A strict-correlation bound on the ground state of four electrons hopping on 9 sites of a kagome lattice

A finite lattice model has four spin-½ electrons, at most two per site. Along two unit vectors at 60°, the sites are A (1,0), B (2,0), C (3,0), D (1,1), E (3,1), F (0,2), G (1,2), H (2,2), J (1,3):

  A B C
   D   E
  F G H
     J

The gate-screened pair energy 100(1/r − 1/√(r² + 16)) is rounded to w = 76, 35, 28, 17, 13 at squared distances r² = 1, 3, 4, 7, 9. A pair on one site has w = 110. A trap 15r² around D gives the rounded site energies v = A 15, B 15, C 45, D 0, E 60, F 15, G 15, H 45, J 60. With n_i counting the particles on site i, the Hamiltonian is Ĥ = T + Σ v_i n_i + W, where W is the total repulsion and T hops with amplitude −t = −30 along the bonds AB, AD, BC, BD, CE, DF, DG, EH, FG, GH, GJ, HJ. E₀ is its lowest eigenvalue.

Bounds are rounded outwards (lower ones down, upper ones up). Gaps come from the printed numbers.

The pair energies are
    A   B   C   D   E   F   G   H   J
A 110  76  28  76  17  35  28  17  13
B     110  76  76  35  28  35  28  17
C         110  35  76  17  28  35  17
D             110  28  76  76  35  28
E                 110  17  35  76  28
F                     110  76  28  35
G                         110  76  76
H                             110  76
J                                 110

Upper bounds. Without hopping, a best configuration (list of occupied sites) is ACFH, with repulsion 28 + 35 + 17 + 17 + 35 + 28 = 160 and site energy 120, so E₀ ≤ 280. A trial vector from diagonalizing 1296 states of least |S_z| gives E₀ ≤ 90.79, with ⟨n⟩ = A 0.65, B 0.62, C 0.43, D 0.36, E 0.09, F 0.49, G 0.58, H 0.40, J 0.39 (rounding makes them total 4.01). Gaps are relative to the 189.21 that hopping gains.

Lower bounds. For any potential u, Ĥ = (T + Σ (v_i + u_i) n_i) + (W − Σ u_i n_i). The first part describes free fermions, and is at least the sum of its lowest filled levels, which are rounded down here. The second is classical, and is at least its minimum over the 414 configurations.
1. Take u = 0. The filled levels sum to −2·72.66 − 2·29.48 = −204.28. The classical minimum is 145, at ACFJ (tied with AEFJ). So E₀ ≥ −59.28 (gap 79%).
2. Take u = −v, which leaves bare hopping. The filled levels sum to −2·87.37 − 2·56.39 = −287.52. The classical minimum is 160 + 120 = 280, at ACFH (tied with ACFJ). So E₀ ≥ −7.52 (gap 52%).
3. Take the mean field of the trial occupations, Σ_{j≠i} w_ij ⟨n_j⟩ + 55⟨n_i⟩, rounded and shifted: u = (19, 49, 4, 90, 0, 22, 62, 22, 2). The filled levels sum to −2·23.18 + 2·3.13 = −40.10. The classical minimum is 253 − 186 = 67, at CDDJ. So E₀ ≥ 26.90 (gap 34%).
4. Maximize over u, which is Kohn–Sham theory with the strictly correlated functional, and round: u = (35, 58, 6, 93, 0, 39.5, 84.5, 39.5, 21). The filled levels sum to −2·11.00 + 2·18.79 = 15.58. The classical minimum is 212 − 172 = 40, at ABFH (tied with ACFH, ACGG, BDEJ and CDDJ). So E₀ ≥ 55.58 (gap 19%).

Before u is rounded, mixtures of the free ground states and of the classical minima share one density, A 0.67, B 0.60, C 0.40, D 0.41, E 0.25, F 0.43, G 0.48, H 0.43, J 0.33 (uncertified). The gap of 35.21 has two sources: the trial vector lies 8.68 above step 4's sum of levels and 26.53 above its classical minimum. Eight of the vector's likeliest configurations are
configuration | repulsion W | Σu | W − Σu above its minimum | probability
ABFH | 76 + 35 + 17 + 28 + 28 + 28 = 212 | 172 | 0 | 0.038
ACFH | 28 + 35 + 17 + 17 + 35 + 28 = 160 | 120 | 0 | 0.034
ACFG | 28 + 35 + 28 + 17 + 28 + 76 = 212 | 165 | 7 | 0.032
ABGH | 76 + 28 + 17 + 35 + 28 + 76 = 260 | 217 | 3 | 0.032
ACFJ | 28 + 35 + 13 + 17 + 17 + 35 = 145 | 101.5 | 3.5 | 0.031
ABFJ | 76 + 35 + 13 + 28 + 17 + 35 = 204 | 153.5 | 10.5 | 0.030
ABGJ | 76 + 28 + 13 + 35 + 17 + 76 = 245 | 198.5 | 6.5 | 0.028
ABFG | 76 + 35 + 28 + 28 + 35 + 76 = 278 | 217 | 21 | 0.027

Changing the hopping, with u optimized anew and each gap relative to that hopping's gain:
t | E₀ ≥, with u = 0 | E₀ ≥, best u | E₀ ≤ | gap
2 | 168.5 | 275.32 | 276.94 | 53%
5 | 151.3 | 260.61 | 268.54 | 69%
15 | 73.3 | 186.35 | 212.52 | 39%
30 | −59.3 | 55.58 | 90.79 | 19%
50 | −244.9 | −128.60 | −92.50 | 9.7%
200 | −1675.0 | −1558.31 | −1521.79 | 2.0%